Energy bounds for the spin-½ XXZ chain with Fibonacci bonds

An infinite chain has spins Sₙ of length ½ (ħ = 1). A bond of type A adds 0.5 (SˣₙSˣₙ₊₁ + SʸₙSʸₙ₊₁) + 0.25 SᶻₙSᶻₙ₊₁ to H, and one of type B adds SˣₙSˣₙ₊₁ + SʸₙSʸₙ₊₁ + 0.5 SᶻₙSᶻₙ₊₁. The letters are those of the infinite word that A → AB, B → A generates. Bound the ground-state energy per site, e.

Bounds are rounded outwards (lower ones down, upper ones up). Gaps come from the printed bounds.

The word begins ABAABABAABAABABAABABAABA. The letter counts transform by [[1, 1], [1, 0]], with leading eigenvalue (1 + √5)/2, so A and B have frequencies (−1 + √5)/2 and (3 − √5)/2. Counting longer words in the substituted ones gives theirs likewise. Share each term equally among the windows of three spins that hold it. H is the sum of the windows' operators, so e is at least the mean of their lowest levels.

bonds | frequency | operator | lowest level
AA | −2 + √5 | 0.25 (Sˣ₁Sˣ₂ + Sʸ₁Sʸ₂) + 0.125 Sᶻ₁Sᶻ₂ + 0.25 (Sˣ₂Sˣ₃ + Sʸ₂Sʸ₃) + 0.125 Sᶻ₂Sᶻ₃ | −(1 + √33)/32 ≈ −0.2108
AB | (3 − √5)/2 | 0.25 (Sˣ₁Sˣ₂ + Sʸ₁Sʸ₂) + 0.125 Sᶻ₁Sᶻ₂ + 0.5 (Sˣ₂Sˣ₃ + Sʸ₂Sʸ₃) + 0.25 Sᶻ₂Sᶻ₃ | −0.3390
BA | (3 − √5)/2 | 0.5 (Sˣ₁Sˣ₂ + Sʸ₁Sʸ₂) + 0.25 Sᶻ₁Sᶻ₂ + 0.25 (Sˣ₂Sˣ₃ + Sʸ₂Sʸ₃) + 0.125 Sᶻ₂Sᶻ₃ | −0.3390

So e ≥ −0.3088.

On four spins equal shares give −0.3223. Shares may depend on the word, if they still add up along the chain. These optimized and rounded ones do better:

bonds | frequency | operator | lowest level
AAB | −2 + √5 | 0.5 (Sˣ₂Sˣ₃ + Sʸ₂Sʸ₃) + 0.25 Sᶻ₂Sᶻ₃ + 0.5 (Sˣ₃Sˣ₄ + Sʸ₃Sʸ₄) + 0.25 Sᶻ₃Sᶻ₄ | −(1 + √33)/16 ≈ −0.4215
ABA | (3 − √5)/2 | 0 | 0
BAA | −2 + √5 | 0.5 (Sˣ₁Sˣ₂ + Sʸ₁Sʸ₂) + 0.25 Sᶻ₁Sᶻ₂ + 0.5 (Sˣ₂Sˣ₃ + Sʸ₂Sʸ₃) + 0.25 Sᶻ₂Sᶻ₃ | −(1 + √33)/16 ≈ −0.4215
BAB | (7 − 3√5)/2 | 0.5 (Sˣ₁Sˣ₂ + Sʸ₁Sʸ₂) + 0.25 Sᶻ₁Sᶻ₂ + 0.5 (Sˣ₂Sˣ₃ + Sʸ₂Sʸ₃) + 0.25 Sᶻ₂Sᶻ₃ + 0.5 (Sˣ₃Sˣ₄ + Sʸ₃Sʸ₄) + 0.25 Sᶻ₃Sᶻ₄ | −0.6780

So e ≥ −0.2980.

On five spins equal shares give −0.2991. These optimized and rounded ones do better:

bonds | frequency | operator | lowest level
AABA | −2 + √5 | 0.05 (Sˣ₁Sˣ₂ + Sʸ₁Sʸ₂) + 0.15 (Sˣ₂Sˣ₃ + Sʸ₂Sʸ₃) + 0.1 Sᶻ₂Sᶻ₃ + 0.3 (Sˣ₃Sˣ₄ + Sʸ₃Sʸ₄) + 0.15 Sᶻ₃Sᶻ₄ + 0.1 (Sˣ₄Sˣ₅ + Sʸ₄Sʸ₅) + 0.05 Sᶻ₄Sᶻ₅ | −0.2442
ABAA | −2 + √5 | 0.1 (Sˣ₁Sˣ₂ + Sʸ₁Sʸ₂) + 0.05 Sᶻ₁Sᶻ₂ + 0.3 (Sˣ₂Sˣ₃ + Sʸ₂Sʸ₃) + 0.15 Sᶻ₂Sᶻ₃ + 0.15 (Sˣ₃Sˣ₄ + Sʸ₃Sʸ₄) + 0.1 Sᶻ₃Sᶻ₄ + 0.05 (Sˣ₄Sˣ₅ + Sʸ₄Sʸ₅) | −0.2442
ABAB | (7 − 3√5)/2 | 0.1 (Sˣ₁Sˣ₂ + Sʸ₁Sʸ₂) + 0.05 Sᶻ₁Sᶻ₂ + 0.45 (Sˣ₂Sˣ₃ + Sʸ₂Sʸ₃) + 0.2 Sᶻ₂Sᶻ₃ + 0.15 (Sˣ₃Sˣ₄ + Sʸ₃Sʸ₄) + 0.1 Sᶻ₃Sᶻ₄ + 0.05 (Sˣ₄Sˣ₅ + Sʸ₄Sʸ₅) + 0.05 Sᶻ₄Sᶻ₅ | −0.3292
BAAB | −2 + √5 | 0.2 (Sˣ₁Sˣ₂ + Sʸ₁Sʸ₂) + 0.1 Sᶻ₁Sᶻ₂ + 0.2 (Sˣ₂Sˣ₃ + Sʸ₂Sʸ₃) + 0.1 Sᶻ₂Sᶻ₃ + 0.2 (Sˣ₃Sˣ₄ + Sʸ₃Sʸ₄) + 0.1 Sᶻ₃Sᶻ₄ + 0.2 (Sˣ₄Sˣ₅ + Sʸ₄Sʸ₅) + 0.1 Sᶻ₄Sᶻ₅ | −0.3253
BABA | (7 − 3√5)/2 | 0.05 (Sˣ₁Sˣ₂ + Sʸ₁Sʸ₂) + 0.05 Sᶻ₁Sᶻ₂ + 0.15 (Sˣ₂Sˣ₃ + Sʸ₂Sʸ₃) + 0.05 Sᶻ₂Sᶻ₃ + 0.45 (Sˣ₃Sˣ₄ + Sʸ₃Sʸ₄) + 0.2 Sᶻ₃Sᶻ₄ + 0.1 (Sˣ₄Sˣ₅ + Sʸ₄Sʸ₅) + 0.05 Sᶻ₄Sᶻ₅ | −0.3272

So e ≥ −0.2879.

From above, cut the chain into blocks in symmetrized ground states, so that cut bonds average to zero. For example, open blocks have ground energies −0.313 for A, −0.625 for B, −0.972 for AAB, −0.843 for ABA and −1.275 for BAB. Optimized cuts give e ≤ −0.238 for blocks of up to 2 spins, −0.263 for 4, −0.268 for 6, −0.2713 for 8, −0.2713 for 10, −0.2723 for 12 and −0.2733 for 14. With up to six, the main blocks are BAABA (33% of the spins), BAAB (28%) and ABAAB (21%). After 15 substitutions A and B become blocks of 1597 and 987 spins that tile the chain with the frequencies of A and B. On them, matrix-product states of bond dimension 16 have energies of at most −441.21 and −272.84, so the mean energy over the mean length gives e ≤ −0.2763.

In the optimized lower bounds below, each window may pass to the next any operator on their common spins, which can beat the shares printed above. A gap is the distance to −0.2763, as a fraction of |e| ≈ 0.2763.

spins | words | equal shares | gap | optimized | gap | time
3 | 3 | −0.3088 | 12% | −0.3088 | 12% | 0.1 s
4 | 4 | −0.3223 | 17% | −0.2980 | 7.9% | 0.3 s
5 | 5 | −0.2991 | 8.3% | −0.2877 | 4.1% | 0.5 s
6 | 6 | −0.303 | 9.7% | −0.2829 | 2.4% | 1 s
7 | 7 | −0.294 | 6.4% | −0.2806 | 1.6% | 8 s

Hence −0.2806 ≤ e ≤ −0.2763. The lower bound comes from the optimized windows of seven spins in this table, by a separate certificate that is not printed.